Free energy of a spin-1 Heisenberg cluster of six sites

Quantum spins a, b, c, d, e, f of size 1 have H = ΣJ S·S′ = −2 (a·e + a·f + b·c) + b·d + c·d + d·e. With ħ and Boltzmann's constant 1, bound F = −T ln Z at T = 3.

Bounds are rounded outwards (lower ones down, upper ones up), and the gaps between them come from the printed numbers.

There are 3⁶ = 729 states. With X = S(S + 1) = 2, the means mₙ of Hⁿ over them are m₁ = 0, m₂ = ΣJ²XX′/3 = (3×4×2² + 3×2²)/3 = 20 and, with one triangle, bcd, m₃ = (2/3)ΣΠ(JX) − ΣJ³XX′/6 = (2/3)(−16) − (−84)/6 = 10/3. Exact integer traces give the next ones as 9080/9, 13450/27, 637264/9, 1920562/27.

Adding angular momenta, −2 a·(e + f) ≥ −4, −2 b·c ≥ −2 and d·(b + c + e) ≥ −4, so H ≥ −10. Likewise −2 a·(e + f) ≤ 6, −2 b·c ≤ 4 and d·(b + c + e) ≤ 3, so H ≤ 13.

Z/729 is the mean over the spectrum of φ(x) = exp(−(1/3)x), whose derivatives alternate in sign. A Gauss, Radau or Lobatto rule replaces the spectrum by a few weighted nodes with the same first K moments. It fixes none, one or both of those two ends as nodes, and the others are the roots of an orthogonal polynomial. By Hermite's remainder it overestimates Z if it has a node at −10, and otherwise underestimates it.
K = 2: Radau gives (1/6) φ(−10) + (5/6) φ(2) ≈ 4.672 + 0.428, so F ≥ −24.663.
   Radau gives (169/189) φ(−20/13) + (20/189) φ(13) ≈ 1.4933 + 0.0014, so F ≤ −20.980.
K = 3: Lobatto gives (881/7981) φ(−10) + 0.8379 φ(17/33) + (245/4738) φ(13) ≈ 3.094 + 0.706 + 0.001, so F ≥ −23.781.
   Gauss, from the roots of 6x² − x − 120, gives 0.50932 φ((1 − √2881)/12) + 0.4907 φ((1 + √2881)/12) ≈ 2.2001 + 0.1075, so F ≤ −22.283.
K = 4: Radau, from the roots of 147x² − 572x − 1845, gives (219/3715) φ(−10) + 0.62409 φ(−2.0962) + 0.3170 φ(5.987) ≈ 1.6525 + 1.2552 + 0.0431, so F ≥ −23.022.
   Radau, from the roots of 2643x² + 6677x − 41910, gives 0.3757 φ(−5.441) + 0.6020 φ(2.914) + 0.02228 φ(13) ≈ 2.304 + 0.228 + 0.0003, so F ≤ −22.562.
K = 5: Lobatto, from the roots of 23343x² − 31735x − 323422, gives 0.04522 φ(−10) + 0.5168 φ(−3.104) + 0.4261 φ(4.464) + 0.01189 φ(13) ≈ 1.268 + 1.454 + 0.096 + 0.0002, so F ≥ −22.884.
   Gauss, from the roots of x³ − 0.4329x² − 50.37x + 5.324, gives 0.2076 φ(−6.938) + 0.6029 φ(0.1056) + 0.1895 φ(7.265) ≈ 2.097 + 0.582 + 0.017, so F ≤ −22.750.
K = 6: Radau, from the roots of x³ − 5.406x² − 31.02x + 67.74, gives 0.03186 φ(−10) + 0.3424 φ(−4.584) + 0.5068 φ(1.805) + 0.1189 φ(8.185) ≈ 0.893 + 1.578 + 0.278 + 0.008, so F ≥ −22.818.
   Radau, from the roots of x³ + 2.8069x² − 42.188x − 46.049, gives 0.15181 φ(−7.5742) + 0.5580 φ(−1.046) + 0.2837 φ(5.813) + 0.006463 φ(13) ≈ 1.896 + 0.791 + 0.041 + 8×10⁻⁵, so F ≤ −22.785.

Twenty traces took 0.3 s. Gaps are relative to −T ln 729 − F, which is 3.03 at the last row's midpoint, and K = 11 is skipped.
K | F ≥ | F ≤ | gap
6 | −22.818 | −22.785 | 1.1%
7 | −22.8076 | −22.8004 | 0.24%
8 | −22.8040 | −22.8026 | 0.046%
9 | −22.80360 | −22.80335 | 0.0083%
10 | −22.803471 | −22.803432 | 0.0013%
12 | −22.80345732 | −22.80345662 | 2.3×10⁻⁵%
For the lower bound at K = 6, the bond-by-bond floor −12 gives −22.834, and the floor −9.90 from a certified diagonalization gives −22.817.

The susceptibility has χT = tr M²e^(−H/T)/Z, with M = ΣSᶻ. The same rules bound that trace, on the spectrum weighted by M², and it is divided by the opposite bound on Z. The mean of M² over all states is ΣX/3 = 4, that of M²H is (2/9)ΣJXX′ = −8/3, and higher powers of H give 2012/27, −3016/27, 295988/81, −585176/81. With K = 12:
T | F ≥ | F ≤ | χT ≥ | χT ≤
12 | −79.926 | −79.925 | 4.200 | 4.201
6 | −41.167 | −41.166 | 4.352 | 4.353
3 | −22.804 | −22.803 | 4.544 | 4.545
3/2 | −14.934 | −14.933 | 4.818 | 4.821
3/4 | −11.97 | −11.93 | 5.24 | 5.55